A wire network of four cells at flux 1/3 per square

1 2 ·
3 4 4
3 3 4

Equal digits mark the unit squares of one cell, and thin wires follow the cells' outlines. With f = 1/3 flux quanta per square, bound the lowest eigenvalue λ of (−i d/ds − a)², where a is the vector potential along a wire and junctions are Kirchhoff. In a superconductor, λ sets the Little–Parks shift of Tc.

Bounds are rounded outwards (lower ones down, upper ones up). Percentages come from the printed bounds.

From the picture's lower left corner, the junctions are at A(1, 3), B(0, 2), C(1, 2), D(2, 2), E(2, 0). A ring of length P whose flux is δ from an integer costs at least (2πδ/P)². Share out each wire's kinetic energy among rings:

cells enclosed | wires | P | flux | level | share | share×level ≥
1, 2 | AB AD BC CD | 6 | 2/3 | π²/81 | 1/5 | 0.0243
1, 3 | AB AC BE CE | 10 | 4/3 | π²/225 | 3/10 | 0.0131
2, 4 | AC AD CE DE | 10 | 4/3 | π²/225 | 3/10 | 0.0131
1, 2, 3 | AB AD BE CD CE | 12 | 5/3 | π²/324 | 1/10 | 0.0030
1, 2, 4 | AB AD BC CE DE | 12 | 5/3 | π²/324 | 1/10 | 0.0030
1, 3, 4 | AB AC BE CD DE | 12 | 7/3 | π²/324 | 1/5 | 0.0060
2, 3, 4 | AC AD BC BE DE | 12 | 7/3 | π²/324 | 1/5 | 0.0060
1, 2, 3, 4 | AB AD BE DE | 12 | 8/3 | π²/324 | 1/10 | 0.0030

No wire's shares may exceed 1 in all, and each wire collects share×level from every ring through it. The phase θ is for later.

wire | cells beside it | ℓ | θ = 2πf∫x dy | share used | cost per probability
AB | 1 | 2 | 0 | 1 | 0.0243 + 0.0131 + 0.0030 + 0.0030 + 0.0060 + 0.0030 = 0.0524
AC | 1, 2 | 1 | −2π/3 | 1 | 0.0131 + 0.0131 + 0.0060 + 0.0060 = 0.0382
AD | 2 | 2 | −4π/3 | 1 | 0.0243 + 0.0131 + 0.0030 + 0.0030 + 0.0060 + 0.0030 = 0.0524
BC | 1, 3 | 1 | 0 | 1/2 | 0.0243 + 0.0030 + 0.0060 = 0.0333
BE | 3 | 4 | 0 | 9/10 | 0.0131 + 0.0030 + 0.0060 + 0.0060 + 0.0030 = 0.0311
CD | 2, 4 | 1 | 0 | 1/2 | 0.0243 + 0.0030 + 0.0060 = 0.0333
CE | 3, 4 | 3 | −2π | 4/5 | 0.0131 + 0.0131 + 0.0030 + 0.0030 = 0.0322
DE | 4 | 4 | −4π | 9/10 | 0.0131 + 0.0030 + 0.0060 + 0.0060 + 0.0030 = 0.0311

The cheapest wire bounds the whole, so λ ≥ 0.0311, set by BE and DE. From above, London's trial state has constant modulus. If its phase winds (0, 0, 1, 1) times around the cells, its loop currents 2πj obey Kirchhoff's equations, with lengths as resistances and winding − flux as the source:

4j₁ − j₂ − j₃ = −1/3
−j₁ + 4j₂ − j₄ = −1/3
−j₁ + 8j₃ − 3j₄ = 1 − 1
−j₂ − 3j₃ + 8j₄ = 1 − 1

Thus j = (−5, −5, −1, −1)/42, and Σj×(right side) = 5/63. Times 4π², over the total length 18, this gives λ ≤ 0.1741. The windings (0, 1, 1, 1) give the next-lowest value, 0.2670.

Solving on each wire gives an exact count. The levels below k² number Σ⌊kℓ/π⌋ plus the negative pivots of the Hermitian matrix with diagonal Σ cot kℓ and off-diagonals −Σexp(iθ)/sin kℓ.

Here every kℓ is below π, so only the pivots count.

k | pivots, A to E | count
0.2888 | 6.43, 4.82, 6.99, 3.61, 0.00043 | 0
0.2889 | 6.43, 4.82, 6.99, 3.61, −0.0013 | 1

The count gives 0.083405 ≤ λ ≤ 0.083464. The rings reach 37% of that upper bound, and London's exceeds it by 109%.

The three methods at this and other fields:

flux f | rings' bound, best shares | λ | London's bound | windings
1/16 | 0.0260 | 0.0447 to 0.0448 | 0.0466 | (0, 0, 0, 0)
1/8 | 0.0561 | 0.0996 to 0.0997 | 0.131 | (0, 0, 0, 1)
3/16 | 0.0834 | 0.138 to 0.139 | 0.168 | (0, 0, 1, 0)
1/4 | 0.0385 | 0.0940 to 0.0942 | 0.118 | (0, 0, 1, 1)
1/3 | 0.0323 | 0.083405 to 0.083464 | 0.175 | (0, 0, 1, 1)
3/8 | 0.0580 | 0.0990 to 0.0991 | 0.253 | (0, 1, 1, 1)
1/2 | 0.111 | 0.134 to 0.135 | 0.285 | (0, 1, 2, 1)